A two-dimensional acceptor with heavy–light hole mixing

In effective atomic units H = ½p² + 0.1[(p_x² − p_y²)σ_x + 2p_xp_yσ_y] − ½σ_z − 1/r, with Pauli matrices σ for the two hole subbands. Enclose E, the lowest level with F_z = L_z + σ_z = −1, in the 2D continuum.

Bounds are rounded outwards (lower ones down, upper ones up), and each ε up to which W ≥ 0 is proved is rounded down. Gaps and percentages come from the printed numbers.

The bands' inverse masses are 0.8 and 1.2. At p = 0 the states σ_z = 1, −1 have energies −0.5 and 0.5, so the lowest edge is E₀ = −0.5. The kinetic energy is ½p·Gp for a 4×4 matrix G, whose symmetric choice has eigenvalues 0.6, 1 (×2) and 1.4. The momenta commute, so 0.2iε_abσ_z can be added to G_ab for free, which makes them 0.8 (×3) and 1.6.

The kinetic energy is at least 0.4p², and the sector's lowest Coulomb level has n = 1/2, so E ≥ −1/(2·0.8·0.5²) − 0.5 ≥ −3.000. From above, the trial function e^(−λr) with n, m, spin = 1/2, 0, ↓ has ⟨H⟩ = 0.5λ² − 2λ + 0.5, and λ = 2 gives E ≤ −1.5.

To prove E ≥ ε, show that H − ε has no negative eigenvalue. For a share t of the kinetic energy, write H − ε = [t(p² + λ²)/2 − 1/r] + W. The bracket is diagonal in the Sturmians, which are Coulomb functions with the common exponent λ and ⟨1/r⟩ = 1. Its entries are tλn − 1, with n = radial nodes + |m| + ½, so only the first few are negative. W is a sum of squares ‖Xψ‖². Projecting each Xψ on a few Sturmians can only lower it, and leaves a finite matrix (Bazley–Fox).

Take t = 0.79, λ = 2.35 and ε = −2.682, so that W = ½p·(G − 0.79)p + diag(0.0006125, 1.0006125). Drop the last term, which is positive. Let c₁ to c₁₀ be ψ's coefficients on (n, m, spin) = (1/2, 0, ↓), (3/2, 0, ↓), (5/2, 0, ↓), (5/2, −2, ↑), (7/2, 0, ↓), (7/2, −2, ↑), (9/2, 0, ↓), (9/2, −2, ↑), (11/2, 0, ↓), (11/2, −2, ↑). The bracket is nonnegative on all others, and on these it gives
  −0.07175c₁² + 1.78475c₂² + 3.64125c₃² + 3.64125c₄² + 5.49775c₅² + 5.49775c₆² + 7.35425c₇² + 7.35425c₈² + 9.21075c₉² + 9.21075c₁₀².
Projected on n ≤ 9/2, the term in p·(G − t)p adds
  0.1152(c₁ + (6/7)c₂ − (5/14)c₃ − 2.083c₄ − (1/2)c₅ − (5√30/21)c₆ − (9/14)c₇ − (15√10/49)c₈ − (5/14)c₉ − 0.4929c₁₀)²
  + 0.2115(c₂ + (3/4)c₃ + (5√6/42)c₄ − (7/12)c₅ − (5√30/18)c₆ − (3/4)c₇ − (5√10/14)c₈ − (5/12)c₉ − 0.5751c₁₀)²
  + 0.2776(c₃ + (10√6/63)c₄ + (5/9)c₅ + 0.2898c₆ − c₇ − (10√10/21)c₈ − (5/9)c₉ − 0.7667c₁₀)²
  + 0.05683(c₄ + 0.4224c₆ − 0.06435c₈ − 0.03277c₁₀)²
  + 0.2742(c₅ + (2√30/21)c₆ − c₉ − (2√210/21)c₁₀)²
  + 0.06501(c₆ + 0.4589c₈ − 0.07756c₁₀)²
  + 0.06381(c₈ + (√21/7)c₁₀)²
  + 0.03413(c₁₀)².
The sum has the diagonal 0.0435, 2.08, 4.05, 4.26, 5.96, 6.36, 7.80, 8.44, 9.62, 10.1. Eliminating c₁₀ down to c₁ gives the pivots 10.1, 9.59, 8.40, 7.73, 6.33, 5.90, 4.24, 3.98, 2.02, 0.021. With no negative pivots, E ≥ −2.682.

Now every square is projected on n ≤ N + 1. The upper bound is Rayleigh–Ritz's on n ≤ N, with its own λ, and both are checked in interval arithmetic.
N | functions | λ | t | lower | upper | gap/binding | seconds, given λ
1/2 | 1 | 1.8 | 0.79 | −1.79 | −1.500 | 0.27 | 0.02
3/2 | 2 | 1.7 | 0.79 | −1.70 | −1.500 | 0.19 | 0.03
5/2 | 4 | 1.7 | 0.79 | −1.650 | −1.5729 | 0.071 | 0.02
9/2 | 8 | 1.7 | 0.77 | −1.619 | −1.5785 | 0.037 | 0.04
13/2 | 12 | 1.5 | 0.79 | −1.606 | −1.5802 | 0.024 | 0.02
19/2 | 18 | 1.5 | 0.79 | −1.595 | −1.5807 | 0.013 | 0.02
27/2 | 26 | 1.5 | 0.79 | −1.5883 | −1.58097 | 0.0068 | 0.03
39/2 | 38 | 1.5 | 0.79 | −1.5849 | −1.58104 | 0.0036 | 0.03
55/2 | 54 | 1.5 | 0.79 | −1.5831 | −1.58107 | 0.0019 | 0.03
79/2 | 78 | 1.5 | 0.79 | −1.58208 | −1.58107 | 9.3e-4 | 0.04
111/2 | 110 | 1.5 | 0.79 | −1.58160 | −1.58107 | 4.9e-4 | 0.06
159/2 | 158 | 1.5 | 0.79 | −1.58134 | −1.58108 | 2.4e-4 | 0.1
The binding energy obeys 1.08108 ≤ E₀ − E ≤ 1.08134, and relative gaps use its lower end. The earlier lower bounds fall short of the best upper one by 131% (heaviest mass) and 102% (the worked projection).

At N = 159/2 and λ = 1.5, a small t leaves more Sturmians with tλn < 1, and a large t makes W ≥ 0 fail sooner:
t | 1/(tλ) | W ≥ 0 is proved up to ε = | lower
0.08 | 8.33 | −0.590 | −1.598
0.2 | 3.33 | −0.725 | −1.5860
0.4 | 1.67 | −0.950 | −1.5829
0.79 | 0.844 | −1.389 | −1.58134

The best Ritz function's moments (uncertified), with the first trial's in brackets, are ⟨1/r⟩ ≈ 4.12 (4.00), ⟨r⟩ ≈ 0.493 (0.500), ⟨p²⟩ ≈ 4.46 (4.00) and ⟨σ_z⟩ ≈ −0.960 (−1.00). The weights of abs(m) = 0 and 2 are 0.9801 and 0.0199.

Other levels, bounded the same way:
sector | level | lower | upper | level − E ≥ | ≤
F_z = 1 | 1 | −2.5584 | −2.5581 | −0.9774 | −0.9767
F_z = 0 | 1 | −0.7266 | −0.7265 | 0.8544 | 0.8549
F_z = 2 | 1 | −0.7253 | −0.7252 | 0.8557 | 0.8562

Varying the coefficient of −σ_z:
coefficient of −σ_z | E₀ | binding at least | at most
0 | 0 | 2.0667 | 2.0669
0.25 | −0.25 | 1.5727 | 1.5730
0.5 | −0.5 | 1.0810 | 1.0814
1 | −1 | 0.1292 | 0.1312
2 | −2 | 0.0802 | 0.0803